Four bosons on a ring with two barriers

Four bosons (ħ = m = 1) move in the continuum on a ring of circumference 10, with −5 ≤ x ≤ 5, in the potential v(x) = 0.5χ[−1.5, −0.5] + 0.5χ[0.5, 1.5], where χ is 1 on its interval and 0 elsewhere. They have the softened dipolar repulsion w(r) = 1/(r² + 1)^(3/2) along the chord r = (10/π)|sin(πΔx/10)|. E is the lowest level without flux. What does a flux Φ of half a quantum do?

Bounds, including those on w and one-particle levels, are rounded outwards (lower ones down, upper ones up). Gaps come from the printed numbers.

The lowest one-particle levels are:
Φ | orbital | free wavenumber | energy to first order in v | certified at least
0 | 1 | 0 | 0 + 0.100 | 0.051
0 | 2, 3 | ±(1/5)π | 0.197 + 0.100 ± 0.029 | 0.248, 0.354
0 | 4, 5 | ±(2/5)π | 0.790 + 0.100 ± 0.061 | 0.835, 0.939
½ | 1, 2 | ±(1/10)π | 0.049 + 0.100 ± 0.080 | 0.063, 0.186
Dropping w gives E ≥ 4 × 0.051 = 0.204, and w ≥ w(10/π) ≥ 0.026 for each of six pairs raises that to 0.360.

A preliminary trial state gives E ≤ 1.3. Bazley's inequality w ≥ P[P(w + c)⁻¹P]⁻¹P − c holds for any projection P and shift c > 0. If P keeps the orbital products with energy under the cutoff 1.3 + 6c, all others stay at or above 1.3, and a finite matrix gives the bound. Projected singly, the pairs in the orbitals (1,1,1,1), even or odd under exchange, would trade means for harmonic means:
pair | number | ⟨w⟩ | 1/⟨1/(w + 0.02)⟩ − 0.02
(1,1) even | 6 | 0.277 | 0.092
First order is about 0.204 + 6 × 0.277 ≈ 1.866. The cutoff 1.42 keeps 22 states and gives 1.044. The best trial state's main configurations in the first eight orbitals have these uncertified weights.
orbitals | energy | in that matrix's lowest state | in the best trial state
(1,1,1,1) | 4 × 0.051 = 0.204 | 0.5650 | 0.4765
(1,1,1,3) | 3 × 0.051 + 0.354 = 0.507 | 0.3319 | 0.3467
(1,1,2,2) | 2 × 0.051 + 2 × 0.248 = 0.598 | 0.0593 | 0.0847
(1,2,2,3) | 0.051 + 2 × 0.248 + 0.354 = 0.901 | 0.0136 | 0.0190
(1,3,3,3) | 0.051 + 3 × 0.354 = 1.113 | 0.0176 | 0.0160
(1,2,2,4) | 0.051 + 2 × 0.248 + 0.835 = 1.382 | 0.0041 | 0.0107
(1,1,4,4) | 2 × 0.051 + 2 × 0.835 = 1.772 | left out | 0.0085
all others | – | 0.0085 | 0.0379

Rayleigh–Ritz gives upper bounds, and gaps are relative to w's effect, 1.07.
c | cutoff | states | lower | upper | gap | time
0.02 | 1.42 | 22 | 1.04 | 1.35 | 29% | 90 ms
0.2 | 2.5 | 61 | 1.228 | 1.294 | 6.2% | 0.11 s
0.5 | 4.3 | 165 | 1.268 | 1.281 | 1.2% | 0.15 s
1 | 7.3 | 437 | 1.2764 | 1.2787 | 0.21% | 0.32 s
2 | 13.3 | 1307 | 1.27810 | 1.27837 | 0.025% | 2.1 s
So 1.27810 ≤ E ≤ 1.27837. The trial state has ⟨Σw⟩ ≈ 0.821 and largest natural occupations 3.470, 0.268, 0.195, 0.036.

The same method encloses the other state.
state | bound without w | main orbitals and weight | lower | upper | minus E
lowest level at Φ = ½ | 0.252 | (1,1,1,2), 37% | 1.45820 | 1.45845 | [0.17983, 0.18035]
The flux raises the ground state by between 0.17983 and 0.18035.

Other repulsions give:
w | ground state at Φ = 0 | at Φ = ½ | shift
0.1/(r² + 1)^(3/2) | [0.36092, 0.36099] | [0.42812, 0.42836] | [0.06713, 0.06744]
0.25/(r² + 1)^(3/2) | [0.55600, 0.55698] | [0.6563, 0.6574] | [0.09932, 0.10140]
0.5/(r² + 1)^(3/2) | [0.8280, 0.8293] | [0.9717, 0.9735] | [0.1424, 0.1455]
1.5/(r² + 1)^(3/2) | [1.6616, 1.6640] | [1.8308, 1.8331] | [0.1668, 0.1715]